Bosons with frustrated hopping on the checkerboard lattice at filling 2/3

Each site of the infinite checkerboard lattice (a square lattice with both diagonals in every second square) holds any number of bosons, n = b†b. A site has 4 square bonds and 2 diagonal bonds.
H = Σ_square K_ij + Σ_diagonal K_ij + Σ u_i, with K_ij = b_i†b_j + h.c. and u = (5/2)n(n − 1).
Bound e, the lowest energy per site at mean density ⟨n⟩ = 2/3.

Bounds and percentage ranges are rounded outwards (lower ends down, upper ends up). Gaps and other percentages come from the printed numbers.

Anderson's bound writes H as a sum of overlapping cluster Hamiltonians h, each at least its lowest level. A chemical potential handles the density: replacing u by v = u + 3.76n shifts e by 188/75. Each h conserves N = Σ n, so small N can be diagonalized (levels at or near the minimum are rounded down, to certified floors). For the tail of large N, h is bounded by a sum of one-site floors, since ±K_ij ≤ n_i + n_j.
A square bond has h = K₁₂ + (1/6)(v₁ + v₂). On |0, 2⟩, |1, 1⟩, |2, 0⟩ it is [313/150, √2, 0; √2, 94/75, √2; 0, √2, 313/150]. For N = 0…2 the lowest levels are 0, −0.3734, −0.373. For whole n the floor is (5/12)n² − 0.79n ≥ 0.46n − 5/6 on each end, so h ≥ 0.46N − 5/3, which is at least −0.2867 from N = 3 on.
A diagonal bond has the same h as a square bond.
So e ≥ −188/75 + 2 × (−0.3734) − 0.3734 ≥ −3.627.

Trial states bound e from above. The best Gutzwiller product of one-site states that was found has probabilities P(0), P(1), … ≈ 0.389, 0.556, 0.054, 0.001, <0.001, … with |⟨b⟩| = 0.72; its phases are optimized over a 2-site cell. From its unrounded amplitudes, on-site energy 0.286 and hopping −1.046 give e ≤ −0.760. Products of clusters of 2 sites, holding 1/4 of the square bonds, give −0.801. Those of 3 sites, holding 1/3 of the square bonds and 1/3 of the diagonal bonds, give −0.821. Those of 4 sites, holding 1/2 of the square bonds and 1/2 of the diagonal bonds, give −0.837.

In the table, a cluster's bonds first have equal weights within a class, each with its share of its ends. Then each u, n and bond gets its own weight. The chemical potential is optimized for every entry. Sectors up to the listed N (lower for a row's smaller clusters) are certified one by one. A 4-clique is four mutually bonded sites. Gaps from the reweighted bounds to −0.837 are relative to T = 1.06, the size of the hopping energy in the cluster product.
clusters | sites | N ≤ | states in the largest sector | e ≥ (equal) | e ≥ (reweighted) | gap | seconds
bonds | 2, 2 | 24 | 25 | −3.627 | −3.627 | 263% | 0.2
pairs of adjacent bonds of one class | 3, 3 | 5 | 21 | −3.543 | −3.538 | 255% | 0.3
triangles | 3 | 8 | 45 | −1.611 | −1.611 | 73% | 0.3
4-rings + diagonal bonds | 4, 2 | 7 | 120 | −3.499 | −3.470 | 248% | 0.2
4-cliques | 4 | 13 | 560 | −1.119 | −1.119 | 27% | 0.9

At the optimum the 4-site cluster has N = 2 and 4 with weights 0.67 and 0.33, and P(n) ≈ 0.360, 0.613, 0.026, 0.001, <0.001, …, against 0.378, 0.578, 0.043, 0.001, <0.001, … in the cluster product. Thus −1.119 ≤ e ≤ −0.837, and the Gutzwiller bound is too high by 7.2% to 34% of T.

With the hopping scaled by s, using reweighted 4-cliques:
s | e ≥ | Gutzwiller e ≤ | its largest |⟨b⟩|
1/4 | −0.228 | −0.128 | 0.54
1/2 | −0.508 | −0.297 | 0.62
3/4 | −0.808 | −0.511 | 0.68
5/4 | −1.435 | −1.031 | 0.75
3/2 | −1.756 | −1.317 | 0.76
2 | −2.404 | −1.915 | 0.78
As e is concave in s, the true hopping energy at s = 1 is at least (−2.404 + 0.837)/1 = −1.567 and at most (−0.837 + 0.228)/0.75 = −0.812.